Density-matrix bounds for BCO as B–C–O bends, (7e, 7o)

The model geometry is Cs, with these bond lengths in Å: B–C 1.59; C–O 1.15. Angle: O–C–B 157°. From there the angle B–C–O is set to θ = 90°, 105°, 120°, 135°, 150°, 165° and 180°. At each point H is the Coulomb Hamiltonian of 7 electrons in the 7 natural orbitals of a ²A″ CASSCF/cc-pVDZ solution, with 6 inner orbitals (6 a′) kept full. This finite model is defined by its integrals in double precision, and its lower bounds say nothing about the continuum.

Orbitals at 150° (Cs labels; main atomic weights):
1 (a″): π(C–O); O 2p 69%, C 2p 29%
2 (a′): in-plane π(C–O); O 2p 63%, C 2p 32%
3 (a′): on B; B 2s 73%, B 2p 21%
4 (a″): mixed π; B 2p 57%, C 2p 25%
5 (a′): on B; B 2p 85%
6 (a′): in-plane π*(B–C, C–O); C 2p 55%, O 2p 23%
7 (a″): π*(B–C, C–O); C 2p 40%, B 2p 32%, non-valence 16%

E(θ) is H's lowest doublet eigenvalue, in millihartree (mEh) from −137.256 hartree. The correlation energy will mean its depth below Φ, the high-spin determinant of these orbitals with most weight in that state. How do the lower bounds hold up along this path, and what do they prove about its shape?

Energy bounds are rounded outwards (lower ones down, upper ones up). The gaps and percentages that follow come from the printed numbers.

⟨H⟩ is linear in the one- and two-electron density matrices (the moments), so its minimum under conditions that every state obeys is a lower bound, here certified in interval arithmetic. The minimizing moments are called the optimum. With annihilators a, occupations n = a†a and their total N, ⟨B†B⟩ ≥ 0 for any linear combination B of monomials aa (D), a†a† (Q) or a†a (G). For aaa (T1) or a†aa (T2), the three-electron terms cancel in ⟨B†B + BB†⟩ ≥ 0. With S_z = S = 1/2, the sum rules are ⟨X(N↑ − 4)⟩ = ⟨X(N↓ − 3)⟩ = ⟨XS₊⟩ = 0 for X = 1 or a†a.

Full CI gives the trial state Ψ (²A″), which is numerically exact, so the gaps below are the lower bounds' own slack.
θ | natural occupations | weight of Φ | correlation energy | E ≤
90° | 1.95 1.95 1.80 0.99 0.21 0.07 0.02 | 0.84 | 125 | −37.204
105° | 1.96 1.94 1.88 1.00 0.10 0.06 0.05 | 0.89 | 111 | −64.514
120° | 1.96 1.94 1.88 1.00 0.11 0.05 0.04 | 0.89 | 109 | −85.048
135° | 1.96 1.94 1.88 1.01 0.12 0.05 0.04 | 0.89 | 107 | −97.660
150° | 1.96 1.94 1.88 1.01 0.12 0.05 0.03 | 0.89 | 105 | −105.145
165° | 1.96 1.94 1.88 1.01 0.12 0.05 0.03 | 0.89 | 104 | −109.130
180° | 1.96 1.94 1.88 1.01 0.12 0.05 0.03 | 0.90 | 103 | −110.386

Lower bounds, with each gap as a share of the correlation energy:
θ | DQ | DQG | DQG+T1 | DQG+T1+T2
90° | −450 (330%) | −54.92 (14%) | −45.03 (6.3%) | −38.386 (0.95%)
105° | −747 (615%) | −86.4 (20%) | −73.41 (8.0%) | −65.944 (1.3%)
120° | −788 (645%) | −104.29 (18%) | −92.90 (7.2%) | −86.177 (1.0%)
135° | −820 (675%) | −113.83 (15%) | −104.26 (6.2%) | −98.548 (0.83%)
150° | −833 (693%) | −117.64 (12%) | −110.31 (4.9%) | −105.811 (0.63%)
165° | −831 (694%) | −118.40 (8.9%) | −113.13 (3.8%) | −109.630 (0.48%)
180° | −828 (697%) | −118.00 (7.4%) | −113.87 (3.4%) | −110.804 (0.41%)
mean seconds | 0.4 | 0.7 | 1.4 | 9.3

Next is the DQG optimum, uncertified. An eigenvalue is the least value of a condition's mean square over B with coefficients of norm 1 (– if above −10⁻⁵). At 90° another doublet is so close that the optimum may resemble a mixture of states.
θ | DQG gap | largest difference from Ψ's occupations | T1 eigenvalue | T2 eigenvalue | gap closed by T1
90° | 17.716 | 0.22 | −0.020 | −0.026 | 56%
105° | 21.886 | 0.045 | −0.032 | −0.042 | 59%
120° | 19.242 | 0.055 | −0.026 | −0.034 | 59%
135° | 16.17 | 0.050 | −0.022 | −0.028 | 59%
150° | 12.495 | 0.040 | −0.016 | −0.022 | 59%
165° | 9.27 | 0.031 | −0.011 | −0.016 | 57%
180° | 7.614 | 0.029 | −0.0096 | −0.014 | 54%

At 90°, Ψ has the leading weights |2221000⟩ 0.836, |2201200⟩ 0.058, |2211100⟩ 0.024 (digits are occupations of that point's natural orbitals, in order). The DQG optimum violates T1, for example on orbitals 2 [π(C–O)], 4 [mixed π] and 6 [π*(B–C, C–O)]. For B = a₆↑a₄↑a₂↑ (braces are anticommutators), {B†, B} = n₂↑n₄↑n₆↑ + (1−n₂↑)(1−n₄↑)(1−n₆↑) = 1 − n₂↑ − n₄↑ − n₆↑ + n₂↑n₄↑ + n₂↑n₆↑ + n₄↑n₆↑ has the mean 0.004 in Ψ, but −0.007 in that optimum. Alone, this inequality, the better of two tried, gives E ≥ −54.80, closing 0.7% of the gap.

At 105°, where the DQG gap is largest in mEh, Ψ has the leading weights |2221000⟩ 0.887, |2201200⟩ 0.021, |2201020⟩ 0.0094. The DQG optimum violates T1, for example on orbitals 1 [π(C–O)], 4 [mixed π] and 7 [π*(B–C, C–O)]. For B = a₇↑a₄↑a₁↑, {B†, B} = n₁↑n₄↑n₇↑ + (1−n₁↑)(1−n₄↑)(1−n₇↑) = 1 − n₁↑ − n₄↑ − n₇↑ + n₁↑n₄↑ + n₁↑n₇↑ + n₄↑n₇↑ has the mean 0.005 in Ψ, but −0.007 in that optimum. Alone, this inequality gains next to nothing.

That optimum also violates T2, for example on orbitals 1 [π(C–O)], 3 [nonbonding], 4 [mixed π] and 7 [π*(B–C, C–O)]. Take B₁ = a†₃↑a₄↓a₁↓ and B₂ = a†₃↑a₇↓a₁↓.
rounded mean of | Ψ | DQG
{B₁†, B₁} = n₁↓(1−n₃↑)n₄↓ + (1−n₁↓)n₃↑(1−n₄↓) = n₃↑ − n₁↓n₃↑ + n₁↓n₄↓ − n₃↑n₄↓ | 0.015 | 0.020
{B₂†, B₂} = n₁↓(1−n₃↑)n₇↓ + (1−n₁↓)n₃↑(1−n₇↓) | 0.012 | 0.002
{B₁†, B₂} = [n₁↓(1−n₃↑) − (1−n₁↓)n₃↑]a†₄↓a₇↓ = (n₁↓ − n₃↑)a†₄↓a₇↓ | 0.011 | 0.013
In the last column the cross term's size exceeds the Cauchy–Schwarz limit √(0.020×0.002) = 0.006. For B = B₁ − 2B₂, ⟨B†B + BB†⟩ = 0.020 + 4×0.002 − 4×0.013 = −0.024, against 0.019 in Ψ. Alone, this 2×2 block gains next to nothing.

At 150°, Ψ has the leading weights |2221000⟩ 0.894, |2201200⟩ 0.047, |2021020⟩ 0.0098. The DQG optimum violates T2, for example on orbitals 1 [π(C–O)], 2 [in-plane π(C–O)], 4 [mixed π], 6 [in-plane π*(B–C, C–O)] and 7 [π*(B–C, C–O)]. Take B₁ = a†₂↑a₄↑a₁↑ and B₂ = a†₆↑a₇↑a₄↑.
rounded mean of | Ψ | DQG
{B₁†, B₁} = n₁↑(1−n₂↑)n₄↑ + (1−n₁↑)n₂↑(1−n₄↑) = n₂↑ − n₁↑n₂↑ + n₁↑n₄↑ − n₂↑n₄↑ | 0.027 | 0.038
{B₂†, B₂} = n₄↑(1−n₆↑)n₇↑ + (1−n₄↑)n₆↑(1−n₇↑) | 0.013 | −0.002
{B₁†, B₂} = −[n₄↑ + (1−n₄↑)]a†₁↑a†₆↑a₇↑a₂↑ = −a†₁↑a†₆↑a₇↑a₂↑ | −0.013 | −0.016
The last column's −0.002 for B₂ is already impossible, and the cross term makes it worse. For B = B₁ + 2B₂, ⟨B†B + BB†⟩ = 0.038 − 4×0.002 − 4×0.016 = −0.034, against 0.027 in Ψ. Alone, this 2×2 block gives E ≥ −117.41, closing 1.8% of the gap.

That optimum also violates T1, for example on orbitals 1 [π(C–O)], 4 [mixed π] and 7 [π*(B–C, C–O)]. For B = a₇↑a₄↑a₁↓, {B†, B} = n₁↓n₄↑n₇↑ + (1−n₁↓)(1−n₄↑)(1−n₇↑) = 1 − n₁↓ − n₄↑ − n₇↑ + n₁↓n₄↑ + n₁↓n₇↑ + n₄↑n₇↑ has the mean 0.007 in Ψ, but −0.003 in that optimum. Alone, this inequality gives E ≥ −117.61, closing 0.2% of the gap.

One point's lower bound and another's upper bound enclose E(90°) − E(180°), which the trial energies put at 73.182.
conditions | at least | at most | width over that
DQG | −54.92 − (−110.386) = 55.466 | −37.204 − (−118.00) = 80.796 | 35%
DQG+T1 | −45.03 − (−110.386) = 65.356 | −37.204 − (−113.87) = 76.666 | 15%
DQG+T1+T2 | −38.386 − (−110.386) = 72 | −37.204 − (−110.804) = 73.6 | 2.2%
DQG+T1+T2 proves that 180° is the lowest of these points in this orbital space, whereas DQG+T1 cannot rule out 165°. That order need not hold for the real molecule.